Diffusion coefficient of a generalized exclusion process with up to 2 particles a site

Each site of an infinite chain holds 0 to 2 particles. Strings of adjacent sites change at these rates:
10 ⇌ 01: 2 both ways
11 ⇌ 02: 1 both ways
20 ⇌ 11: 1 both ways
21 ⇌ 12: 4 both ways
In equilibrium the sites are independent, and 0, 1, 2 have probabilities 4/7, 2/7, 1/7. Particles are conserved, so there is no gap: if nothing else is conserved, hydrodynamics predicts that a wave of small wave number k relaxes at the rate Dk². Bound the Green–Kubo coefficient D.

Bounds are rounded outwards (lower ones down, upper ones up). Percentages come from the printed bounds, and the one after “at least” is rounded down.

The density is 4/7, and the particle number's variance per site is χ = 26/49. By the Varadhan–Spohn formula, Dχ is the infimum of ΣPc(d + δG)². The sum is over the forward moves, of probability P, rate c and particle displacement d, and δG is the change in any weighted count G of local patterns. G = 0 gives Dχ ≤ (8/49)(2) + (4/49) + (4/49) + (2/49)(4) = 32/49, so D ≤ 16/13.

Upper bounds. Let N count a pattern, with * for any site. Scaling one count optimally removes b²/A, where b = ΣPc·d·δG and A = ΣPc·δG². For G = N(12) − N(21), the flux Pc splits by (d, δG) as (1, −1): 144/2401, (1, 0): 864/2401, (1, 1): 416/2401, (1, 2): 144/2401. The distinct gains from a pattern of up to 3 sites that contains no 0, alone or less its mirror image:
G | b | A | D ≤
N(12) | 40/343 | 464/2401 | 1.099
N(112) | 80/2401 | 0.08479 | 1.207
N(122) | 40/2401 | 0.03822 | 1.218
N(12) − N(21) | 80/343 | 1136/2401 | 1.015
N(112) − N(211) | 160/2401 | 0.1471 | 1.174
N(122) − N(221) | 80/2401 | 0.05535 | 1.193
Together, N(12) − N(21) and N(1*2) − N(2*1) have A = [[1136,−320], [−320,1056]]/2401 and b = (80/343, 0). The weights −A⁻¹b = (−0.539, −0.163) remove b·A⁻¹b, and give D ≤ 0.9939.

Lower bounds. Take other reversible rates a, of either sign, on the same moves, such that forward minus backward rates in a window equal h(window less its last site) − h(window less its first). Then ΣPa·δG = 0 for every G, and Cauchy–Schwarz gives Dχ ≥ (ΣPad)²/Σ(Pa²/c).
With each rule padded to 2 sites, take a = 6 for 10→01, 5 for 11→02, 5 for 20→11, −1 for 21→12. Then h = 6[1] + 5[2], where brackets test a pattern. So Dχ ≥ (86/49)²/(689/98), and D ≥ 0.8257.
With each rule padded to 4 sites, take a = 9 for 0100→0010, 10 for 0101→0011, 7 for 0102→0012, 10 for 1100→1010, 11 for 1101→1011, 8 for 1102→1012, 7 for 2100→2010, 8 for 2101→2011, 5 for 2102→2012, 6 for 0110→0020, 9 for 0111→0021, 11 for 0112→0022, 4 for 1110→1020, 7 for 1111→1021, 9 for 1112→1022, 1 for 2110→2020, 4 for 2111→2021, 6 for 2112→2022, 6 for 0200→0110, 4 for 0201→0111, 1 for 0202→0112, 9 for 1200→1110, 7 for 1201→1111, 4 for 1202→1112, 11 for 2200→2110, 9 for 2201→2111, 6 for 2202→2112, 2 for 0210→0120, 9 for 0211→0121, 4 for 0212→0122, 9 for 1210→1120, 16 for 1211→1121, 11 for 1212→1122, 4 for 2210→2120, 11 for 2211→2121, 6 for 2212→2122. Then h = 9[*1*] + [*11] − 2[*12] + 6[*2*] + 3[*21] + 5[*22] − [1*1] + 2[1*2] + [11*] − 5[111] − 10[112] + 3[12*] + 5[121] − 5[122] + 2[2*1] + 5[2*2] − 2[21*] − 10[211] − 5[212] + 5[22*] − 5[221] − 10[222]. So Dχ ≥ (948/343)²/(14.9338), and D ≥ 0.9640.

Optimizing over all patterns, or all such rates, within a window:
sites | independent choices of a | D ≥ | D ≤ | seconds
2 | 2 | 0.8259 | 1.015 | <0.01
3 | 2 | 0.8259 | 0.9932 | 0.01
4 | 8 | 0.9651 | 0.9897 | 0.2
5 | 16 | 0.9709 | 0.9890 | 1
6 | 54 | 0.9844 | – | 0.5

So 0.9844 ≤ D ≤ 0.9890, a width of 0.47% of the upper bound. The uncorrelated estimate G = 0 is too high by at least 24%. With the same rates at other densities (a on 5 sites, G on 4):
density | bound from G = 0 | D ≥ | D ≤
20/343 | 1.733 | 1.720 | 1.722
8/43 | 1.443 | 1.368 | 1.373
24/19 | 1.514 | 1.149 | 1.196
180/103 | 2.344 | 2.183 | 2.209